The transverse-field Ising model on a ring of 5 with a dangling site on each vertex, at Γ = 3

With Pauli matrices on 10 sites, H = C − Γ Σ Xᵢ and C = Σ J ZᵢZⱼ over 10 bonds:
J = 2 on 1–6, 2–7, 3–8, 4–9, 5–10
J = 1 on 1–2, 1–5, 2–3, 3–4, 4–5
Bound the lowest energy E₀.

Bounds are rounded outwards (lower ones down, upper ones up), and the values g(b) are rounded down before they are summed. Errors come from the printed bounds.

C is least, −13, in 10 configurations, such as {2,4,5,6,8} down, which frustrates 4–5. So −13 − 10×3 = −43 ≤ E₀ ≤ −30, the energy with every X = 1. Give each site half of its bonds' energy, of size at most ½Σ|J|. Xᵢ anticommutes with that, so E₀ ≥ −5×√(3² + 1²) − 5×√(3² + 2²) ≥ −33.840.

No off-diagonal element is positive, so E₀ ≥ min Hψ/ψ over configurations, for any ψ > 0 (Barta). Take ψ = r^(C/2) with r = 0.857. If flipping site i raises C by 2bᵢ, then Hψ/ψ = Σ g(bᵢ) with g(b) = −b/2 − 3×0.857ᵇ, which is at least −3.619 at b = 4, −3.204 at 2, −3 at 0, −3.085 at −2, −3.562 at −4. The worst configuration at each value of C:
C | configurations | down spins of the worst | Hψ/ψ
−13 | 10 | {2,4,5,6,8} | 3g(4) + 7g(2) ≥ −33.285
−9 | 70 | {2,4,6,8} | 3g(4) + 5g(2) + 2g(−2) ≥ −33.047
−5 | 202 | {2,5,6} | 3g(4) + 3g(2) + 4g(−2) ≥ −32.809
−1 | 310 | {2,6,8} | g(4) + 5g(2) + 2g(−2) + 2g(−4) ≥ −32.933
3 | 270 | {2,6} | g(4) + 3g(2) + 4g(−2) + 2g(−4) ≥ −32.695
7 | 130 | {1} | g(4) + g(2) + 6g(−2) + 2g(−4) ≥ −32.457
11 | 30 | {6} | g(2) + g(0) + 4g(−2) + 4g(−4) ≥ −32.792
15 | 2 | {} | 5g(−2) + 5g(−4) ≥ −33.235
So Barta's bound is E₀ ≥ −33.285.

The eigenvector certifies −32.08580 ≤ E₀ ≤ −32.08579. It has mean X ≈ 0.93, and weight ≈ 0.071 on the 10 minima of C. Optimized Barta and Rayleigh bounds, with sizes counted after symmetry, and errors from that upper end relative to the 2.08579 that it gains below −30:
  log ψ ∝ C (1 parameter): −33.267 (57%) and −32.058 (1.3%)
  a weight per bond (2 parameters): −33.086 (48%) and −32.060 (1.2%)
  + ZᵢZⱼ at distance 2 (4 parameters): −32.294 (10%) and −32.0842 (0.076%)
  + all ZᵢZⱼ (7 parameters): −32.197 (5.3%) and −32.08557 (0.011%)
  + any function of each bᵢ (8 parameters): −32.132 (2.2%) and −32.08575 (<0.01%)
Minimizing ⟨H⟩ subject only to ⟨O†O⟩ ≥ 0 needs no enumeration. It gives −32.147 (2.9%; 23 moments) with O spanned by 1 and single Paulis, −32.147 (2.9%; 37 moments) with bond ZZ too and −32.0872 (0.068%; 154 moments, 0.1 s) with all bond strings.

The two simple lower bounds at other fields, each retuned, with wC shared out among the sites and the rest bounded by C's minimum:
Γ | w | anticommutation ≥ | r | Barta ≥ | E₀ ≤
0.25 | 0.3 | −14.31 | 0.483 | −13.45 | −13.19
1 | 1 | −18.26 | 0.694 | −17.07 | −15.89
10 | 1 | −101.24 | 0.952 | −101.09 | −100.62